Cutting a C₁₈H₁₄ hydrocarbon with three hexagons into fragments: lower bounds in the extended Hubbard model

The molecule is C₁₈H₁₄, with the SMILES C=Cc1cc(-c2ccccc2)c2ccccc2c1. Its 18 carbons, numbered in that order, have one π orbital each, and the 20 bonds are 1–2–…–11, 12–13–…–18, 3–18, 5–12, 6–11 and 12–17. The Hamiltonian is H = −t Σ hᵢⱼ + U Σ nᵢ↑nᵢ↓ + V Σ (nᵢ − 1)(nⱼ − 1), where hᵢⱼ = Σσ (c†ᵢσ cⱼσ + h.c.) hops along a bond. Here t = 1, U = 3 and V = 1 on the bonds, so energies are in units of t.

We bound E₀, the lowest energy of this finite lattice model with 18 π electrons, using interacting pieces of at most six atoms.

Bounds are rounded outwards (lower ones down, upper ones up, after a tiny safety margin that can shift even round values). Gaps and percentages come from the printed numbers.

From above, the best determinant found, which breaks spin symmetry with |n↑ − n↓| up to 0.42, gives −14.930 and a matrix-product state of bond dimension 200 gives E₀ ≤ −16.422, with a hopping energy of −23.1. For a lower bound, put xᵢ = nᵢ − 1 and qᵢ = xᵢ²/2. Since Σxᵢ = 0, the on-site terms equal 3Σqᵢ. If H is cut into pieces, E₀ is at least the sum of their lowest eigenvalues, each taken over all electron numbers N and spins S (Anderson's bound).

Start with the bonds. Each term is shared equally among those of the 20 pieces that contain it. Like pieces share a row.

piece | how many | N, S | energy ≥
−h₁₂ + 3q₁ + (3/2)q₂ + x₁x₂ | 1 | 2, 0 | −1.47039
−h₂₃ + (3/2)q₂ + q₃ + x₂x₃ | 9 | 2, 0 | −1.87891
−h₅₆ + q₅ + q₆ + x₅x₆ | 3 | 2, 0 | −2.00001
−h₇₈ + (3/2)(q₇ + q₈) + x₇x₈ | 7 | 2, 0 | −1.76557

So E₀ ≥ −1.47039 − 9×1.87891 − 3×2.00001 − 7×1.76557 = −36.73960. The pieces' ground states disagree: ⟨q₂⟩ is 0.175 in {1, 2} but 0.234 in {2, 3} (the symmetry-averaged trial state has 0.161). Moving a little of a term to the piece where it contributes the higher energy raises the sum.

The next table tunes the shares, then adds a free-electron piece that spans the whole graph (its minimum is −Σ|one-electron levels|), and then lets overlapping pieces trade terms Sᵢ·Sⱼ, xᵢxⱼ and longer hops that cancel in the sum. A piece that lies inside a larger one is dropped. A linking piece is a bond that those rings miss, with its neighbours if that makes at most six.

pieces | how many | atoms in each | equal | tuned | free piece | trades | gap/hopping energy | seconds
bonds | 20 | 2 | −36.74 | −36.66 | −23.36 | −23.36 | 30% | 2.0
stars (an atom and its neighbours) | 17 | 3–4 | −21.32 | −18.93 | −18.84 | −18.76 | 10% | 4.7
connected triples | 27 | 3 | −23.52 | −21.33 | −19.70 | −19.56 | 14% | 5.0
hexagons with linking pieces | 5 | 5–6 | −19.24 | −18.51 | −18.04 | −17.80 | 6.0% | 12
connected sets of four | 42 | 4 | −23.77 | −18.70 | −18.63 | −17.93 | 6.5% | 26
bonds with all their neighbours | 19 | 4–6 | −21.47 | −18.43 | −18.39 | −17.40 | 4.2% | 35

For the bonds with all their neighbours, the three steps remove 60%, 1% and 20% of the equal shares' gap.

Here is a whole certificate on the hexagons with linking pieces, with the shares from the column “free piece” rounded. A piece's slack is its mean in the trial state less its bound.

piece | copies | N, S | energy ≥ | slack
−h₁₂ − 0.9h₂₃ − 0.3(h₃₄ + h₃,₁₈) + 3(q₁ + q₂) + 2.5q₃ + 0.3q₄ + 0.2q₁₈ + x₁x₂ + x₂x₃ + 0.6(x₃x₄ + x₃x₁₈) | 1 | 5, 1/2 | −2.163 | 0.143
−0.5(h₃₄ + h₃,₁₈) − 0.2h₄₅ − 0.1h₁₂,₁₇ − 0.4h₁₇,₁₈ + 0.5q₃ + 2.4q₄ − 0.1q₅ + 0.2q₁₂ + 1.3q₁₇ + 2.8q₁₈ + 0.4(x₃x₄ + x₃x₁₈ + x₄x₅) + 0.3x₁₂x₁₇ + x₁₇x₁₈ | 1 | 5, 1/2 or 7, 1/2 | −1.368 | 0.320
−0.4(h₄₅ + h₅,₁₂ + h₆₇ + h₆,₁₁) − 0.7h₅₆ + 0.3q₄ + 3.1q₅ + 2.7q₆ + 0.1(q₇ + q₁₁) + 0.7q₁₂ + 0.6x₄x₅ + x₅x₆ + x₅x₁₂ + 0.5(x₆x₇ + x₆x₁₁) | 1 | 6, 0 | −1.836 | 0.382
−0.4(h₆₇ + h₆,₁₁) − 0.9(h₇₈ + h₁₀,₁₁) − (h₈₉ + h₉,₁₀) + 0.3q₆ + 2.9(q₇ + q₁₁) + 3(q₈ + q₉ + q₁₀) + 0.5(x₆x₇ + x₆x₁₁) + x₇x₈ + x₈x₉ + x₉x₁₀ + x₁₀x₁₁ | 1 | 6, 0 | −3.954 | 0.110
−0.5(h₁₂,₁₃ + h₁₆,₁₇) − 0.1h₁₂,₁₇ − 0.9h₁₃,₁₄ − (h₁₄,₁₅ + h₁₅,₁₆) + 2.1q₁₂ + 3(q₁₃ + q₁₄ + q₁₅ + q₁₆) + 1.7q₁₇ + x₁₂x₁₃ + x₁₃x₁₄ + x₁₄x₁₅ + x₁₅x₁₆ + x₁₆x₁₇ + 0.7x₁₂x₁₇ | 1 | 6, 0 | −3.248 | 0.380
−0.1(h₂₃ + h₇₈ + h₁₀,₁₁ + h₁₃,₁₄) − 0.2(h₃₄ + h₃,₁₈ + h₆₇ + h₆,₁₁) − 0.4h₄₅ − 0.3h₅₆ − 0.6(h₅,₁₂ + h₁₇,₁₈) − 0.5(h₁₂,₁₃ + h₁₆,₁₇) − 0.8h₁₂,₁₇ | 1 | free | −5.564 | 0.376

So E₀ ≥ −2.163 − 1.368 − 1.836 − 3.954 − 3.248 − 5.564 = −18.133. The slacks add up to 1.711, which is this certificate's gap, and 22% of that lies in the piece on {4, 5, 6, 7, 11, 12}. The best entry in the table of all the cuts gives −17.40 ≤ E₀ ≤ −16.422.